A local average in the hard-core lattice gas on the stacked square–octagon lattice with two types of bond

The infinite stacked square–octagon lattice has sites A, B, C and D in each cell (x,y,z). With a bare letter meaning cell 0, the bonds of type 1 are the translates of A–B, A–C, A–D(0,−1,0), B–C(−1,0,0), B–D and C–D; those of type 2 are the translates of A–A(0,0,1), B–B(0,0,1), C–C(0,0,1) and D–D(0,0,1). Each site holds n = 0 or 1 particles. The Boltzmann weight has a factor (1 − nᵢnⱼ) for each bond of type 1, (1/2)^(nᵢnⱼ) for each bond of type 2 and (1/2)^nᵢ for each site. Bound ⟨nᵢ⟩ on site B, averaged over the lattice's symmetries, in any periodic Gibbs state.

Bounds are rounded outwards (lower ones down, upper ones up), and the gaps between them come from the printed numbers.

Averaging over lattice symmetries keeps a state Gibbs. In a Gibbs state any finite set of free sites has Boltzmann probabilities given its boundary (the Dobrushin–Lanford–Ruelle equations), but the boundary's distribution is unknown. So any quantity's average lies between its least and greatest conditional mean, and terms that average to zero by symmetry may be added to it first. The tables give these conditional means, with one boundary state for each distinct row of means, and in each ⟨X⟩ is the wanted average. Boundary states that break an exclusion, or leave the free sites no allowed state, cannot occur and are left out.

Let site 0 = A be free, with the boundary 1 = B, 2 = C, 3 = D(0,−1,0), 4 = A(0,0,1), 5 = A(0,0,−1). Take X = n₀, Y = (n₁ + n₂ + n₃ + n₄ + n₅)/5 and V = (n₄ + n₅)/2. By symmetry ⟨X⟩ = ⟨Y⟩ and ⟨X⟩ = ⟨V⟩.
boundary | odds 0:1 | X | Y | V | X − (11/15)(X − Y) + (3/17)(X − V) | X − (5/12)(X − Y) + (1/6)(X − V)
00000 | 2:1 | 1/3 | 0 | 0 | 0.148 | 1/4
00001 | 4:1 | 1/5 | 1/5 | 1/2 | 0.147 | 0.150
00011 | 8:1 | 1/9 | 2/5 | 1 | 0.166 | 0.083
00100 | 1:0 | 0 | 1/5 | 0 | 11/75 | 0.083
00101 | 1:0 | 0 | 2/5 | 1/2 | 0.205 | 0.083
00111 | 1:0 | 0 | 3/5 | 1 | 0.264 | 0.083
01100 | 1:0 | 0 | 2/5 | 0 | 0.293 | 0.167
01101 | 1:0 | 0 | 3/5 | 1/2 | 0.352 | 0.167
01111 | 1:0 | 0 | 4/5 | 1 | 0.410 | 0.167
11100 | 1:0 | 0 | 3/5 | 0 | 0.440 | 1/4
11101 | 1:0 | 0 | 4/5 | 1/2 | 0.498 | 1/4
11111 | 1:0 | 0 | 1 | 1 | 0.557 | 1/4
X − (11/15)(X − Y) + (3/17)(X − V) is least at 00100, so ⟨X⟩ ≥ 11/75. X − (5/12)(X − Y) + (1/6)(X − V) is greatest at 00000, 11100 and two other rows, so ⟨X⟩ ≤ 1/4.

Let sites 0 = D(0,−1,0) and 1 = A be free, with the boundary 2 = B(0,−1,0), 3 = C(0,−1,0), 4 = D(0,−1,1), 5 = D(0,−1,−1), 6 = B, 7 = C, 8 = A(0,0,1), 9 = A(0,0,−1). Take X = (n₀ + n₁)/2, Y = (n₂ + n₃ + n₄ + n₅ + n₆ + n₇ + n₈ + n₉)/8 and V = (n₄ + n₅ + n₈ + n₉)/4. By symmetry ⟨X⟩ = ⟨Y⟩ and ⟨X⟩ = ⟨V⟩.
boundary | odds 00:01:10 | X | Y | V | X − (3/5)(X − Y) + (1/5)(X − V) | X − (1/7)(X − Y)
00000000 | 2:1:1 | 1/4 | 0 | 0 | 3/20 | 3/14
00000001 | 4:1:2 | 3/14 | 1/8 | 1/4 | 0.154 | 0.202
00000011 | 8:1:4 | 5/26 | 1/4 | 1/2 | 0.165 | 0.201
00000100 | 2:0:1 | 1/6 | 1/8 | 0 | 0.175 | 0.161
00000101 | 2:0:1 | 1/6 | 1/4 | 1/4 | 0.200 | 0.179
00000111 | 2:0:1 | 1/6 | 3/8 | 1/2 | 0.225 | 0.196
00001100 | 2:0:1 | 1/6 | 1/4 | 0 | 0.250 | 0.179
00001101 | 2:0:1 | 1/6 | 3/8 | 1/4 | 0.275 | 0.196
00001111 | 2:0:1 | 1/6 | 1/2 | 1/2 | 0.300 | 3/14
00010010 | 4:1:1 | 1/6 | 1/4 | 1/2 | 3/20 | 0.179
00010100 | 4:0:1 | 1/10 | 1/4 | 1/4 | 0.160 | 0.121
00010110 | 4:0:1 | 1/10 | 3/8 | 1/2 | 0.185 | 0.139
00011100 | 4:0:1 | 1/10 | 3/8 | 1/4 | 0.235 | 0.139
00011110 | 4:0:1 | 1/10 | 1/2 | 1/2 | 0.260 | 0.157
00110100 | 8:0:1 | 1/18 | 3/8 | 1/2 | 0.158 | 0.101
00111100 | 8:0:1 | 1/18 | 1/2 | 1/2 | 0.233 | 0.119
01000100 | 1:0:0 | 0 | 1/4 | 0 | 3/20 | 0.036
01000101 | 1:0:0 | 0 | 3/8 | 1/4 | 0.175 | 0.054
01000111 | 1:0:0 | 0 | 1/2 | 1/2 | 0.200 | 0.071
01001100 | 1:0:0 | 0 | 3/8 | 0 | 0.225 | 0.054
01001101 | 1:0:0 | 0 | 1/2 | 1/4 | 0.250 | 0.071
01001111 | 1:0:0 | 0 | 5/8 | 1/2 | 0.275 | 0.089
11001100 | 1:0:0 | 0 | 1/2 | 0 | 0.300 | 0.071
11001101 | 1:0:0 | 0 | 5/8 | 1/4 | 0.325 | 0.089
11001111 | 1:0:0 | 0 | 3/4 | 1/2 | 0.350 | 0.107
X − (3/5)(X − Y) + (1/5)(X − V) is least at 00000000, 00010010 and 01000100, so ⟨X⟩ ≥ 3/20. X − (1/7)(X − Y) is greatest at 00000000 and 00001111, so ⟨X⟩ ≤ 3/14.

Using every such identity gives a linear program for the boundary states' probabilities. Each row below adds one set of free sites, which replaces any that it contains. Gaps are relative to |⟨nᵢ⟩|, which is 0.174 at the last row's midpoint.
region added | unknowns | ⟨nᵢ⟩ ≥ | ⟨nᵢ⟩ ≤ | gap | time
each single site | 18 | 0.147 | 0.250 | 59% | 0.01 s
D(0,−1,0), A | 34 | 0.150 | 0.215 | 37% | 0.01 s
A, A(0,0,1) | 122 | 0.150 | 0.198 | 28% | 0.03 s
A, B | 160 | 0.156 | 0.185 | 17% | 0.05 s
A, B, C | 270 | 0.162 | 0.184 | 13% | 0.1 s
D(0,−1,0), A, A(0,0,1) | 580 | 0.163 | 0.183 | 11% | 0.4 s
A, B, C, A(0,0,1) | 1,168 | 0.164 | 0.183 | 11% | 2 s
A, A(0,0,1), B(0,0,1), C(0,0,1), A(0,0,2) | 1,680 | 0.164 | 0.183 | 11% | 5 s

In row 5, the range is [0.000, 0.334] from one region and its own symmetries alone, [0.155, 0.196] with identities between single sites and [0.161, 0.185] with those between pairs. The largest shifts, in total variation, that each neighbour alone can cause in a site's distribution sum to as much as 3×1/3 + 2×2/15 ≈ 1.27, so Dobrushin's criterion does not apply. With the weight (1/2)^(nᵢnⱼ) changed to w^(nᵢnⱼ), row 5 gives [0.147, 0.180] at w = 1/5, [0.154, 0.182] at w = 1/3, [0.167, 0.187] at w = 2/3 and [0.171, 0.190] at w = 4/5.